Partition function of an Ising spin glass on a random graph

Spins σ = ±1 on sites a to m have H = −ΣJσσ′ over 24 bonds.
J = 1: ad, bl, cd, dm, gk
J = −1: al, ce, cf, dk, fk, hl
J = 2: ai, bi, ek, gl, hi, jm
J = −2: bc, ch, ck, de, dg, ei, gj
Bound ln Z at kT = 3.

Bounds are rounded outwards (lower ones down, upper ones up), and the gaps between them come from the printed numbers.

As a trial state, keep only the tree ai, bc, bi, ck, de, dg, ek, fk, gj, gl, hi, jm. Correlations multiply along it, with t₁ = tanh(1/3) = 0.3215 and t₂ = tanh(2/3) = 0.5828, so the other bonds' J⟨σσ⟩ are: ad via ibcke, −t₂⁶; al via ibckedg, −t₂⁸; bl via ckedg, t₂⁶; cd via ke, t₂³; ce via k, t₂²; cf via k, −t₁t₂; ch via bi, 2t₂³; dk via e, t₂²; dm via gj, t₂³; ei via kcb, −2t₂⁴; gk via de, t₂³; hl via ibckedg, −t₂⁸. Gibbs–Bogoliubov adds (−t₁t₂ + 2t₂² + 5t₂³ − 2t₂⁴ − 2t₂⁸)/T to 13 ln 2 + 11 ln cosh(2/3) + ln cosh(1/3), so ln Z ≥ 11.755. Retuning the tree's correlations gives 12.027, with ek moving most, to 0.92.

If a random tree contains each bond with probability ρ, then H is the mean of tree models with couplings J/ρ, and convexity bounds ln Z from above. With the three trees
ad, bi, cf, ch, ck, dk, dm, ei, ek, gj, gl, hl
al, bc, bl, ce, de, ei, ek, fk, gj, gk, hi, jm
ai, bc, bi, cd, cf, ck, de, dg, gj, gl, hi, jm
equally likely, ln Z ≤ 13 ln 2 + (28/3) ln cosh(1) + ln cosh(2) + (2/3) ln cosh(1/2) + ln cosh(2/3) ≤ 14.673. Weighting all spanning trees by Π|J| makes ρ = |J| times the effective resistance: it runs from about 0.26 on ce to about 0.78 on gj. The unrounded values give 14.638.

Any n sites can hold Σρ ≤ n − 1, and within that limit the best ρ evens out |J|/ρ. Taking the densest part each time, and then contracting it, gives the bonds among a, b, c, d, e, g, h, i, k, l, with Σ|J| = 30 for nine tree bonds; then dm, gj, jm, with Σ|J| = 5 for two tree bonds; then cf, fk, with Σ|J| = 2 for one tree bond. So ln Z ≤ 13 ln 2 + 9 ln cosh(10/9) + 2 ln cosh(5/6) + ln cosh(2/3) ≤ 14.533, whatever the signs.

Splitting Z by the relative signs of some spins merges them into one, which feels the sum of their fields. Each line bounds one branch's ln Z with its own best ρ, after any constant ΣJσσ′/T among the merged spins.
b = h: field −4c + 4i; 12 ln 2 + 2 ln cosh(4/3) + 3 ln cosh(11/9) + 3 ln cosh(1) + 2 ln cosh(5/6) + ln cosh(2/3) ≤ 13.705
b = −h: field 2l; 12 ln 2 + 4 ln cosh(1) + 3 ln cosh(8/9) + 2 ln cosh(5/6) + 2 ln cosh(2/3) ≤ 12.150
b = h = e: field −5c − 2d + 2i + 2k; 11 ln 2 + ln cosh(5/3) + 2 ln cosh(4/3) + ln cosh(1) + 3 ln cosh(8/9) + 2 ln cosh(5/6) + ln cosh(2/3) ≤ 12.372
b = h = −e: field −3c + 2d + 6i − 2k; 11 ln 2 + ln cosh(2) + 3 ln cosh(11/9) + 3 ln cosh(1) + 2 ln cosh(5/6) + ln cosh(2/3) ≤ 12.922
b = −h = e: field −c − 2d − 2i + 2k + 2l; 11 ln 2 + 5 ln cosh(16/15) + 2 ln cosh(1) + 2 ln cosh(5/6) + ln cosh(2/3) ≤ 11.754
b = −h = −e: field c + 2d + 2i − 2k + 2l; 11 ln 2 + 5 ln cosh(16/15) + 2 ln cosh(1) + 2 ln cosh(5/6) + ln cosh(2/3) ≤ 11.754
The table sums Z over these branches and those of further splits, giving each its own retuned tree for the lower bound. The spins are picked greedily for the upper bound, in an untimed search. Gaps are relative to ln Z − 13 ln 2, which by enumeration is 3.610.
spins merged | ln Z ≥ | ln Z ≤ | gap | time
bh | 12.298 | 13.897 | 44% | 0.1 s
bhe | 12.421 | 13.710 | 36% | 0.3 s
bhec | 12.477 | 13.279 | 22% | 0.4 s
bheca | 12.546 | 13.068 | 14% | 0.6 s
bhecag | 12.583 | 12.876 | 8.1% | 1 s
bhecagk | 12.597 | 12.693 | 2.7% | 1 s
bhecagkm | 12.620 | 12.621 | 0.028% | 0.3 s

Of six rings of 3 bonds, cfk is frustrated; of 17 rings of 4 bonds, aibl, bcei, bchl, bihl, cdkf, ceih and cekf are frustrated. Enumeration gives the levels −27 (×6), −25 (×16), −23 (×10), −21 (×24), … and ln Z = 12.621. Bethe's choice ρ = 1 gives 12.308, which the bounds already show to be too low. At other temperatures, without branching, ln Z is bounded as follows.
T | tree ≥ | exact | reweighted ≤
12 | 9.17 | 9.24 | 9.42
6 | 9.69 | 9.94 | 10.56
3/2 | 20.08 | 20.48 | 25.61
3/4 | 37.59 | 37.97 | 50.04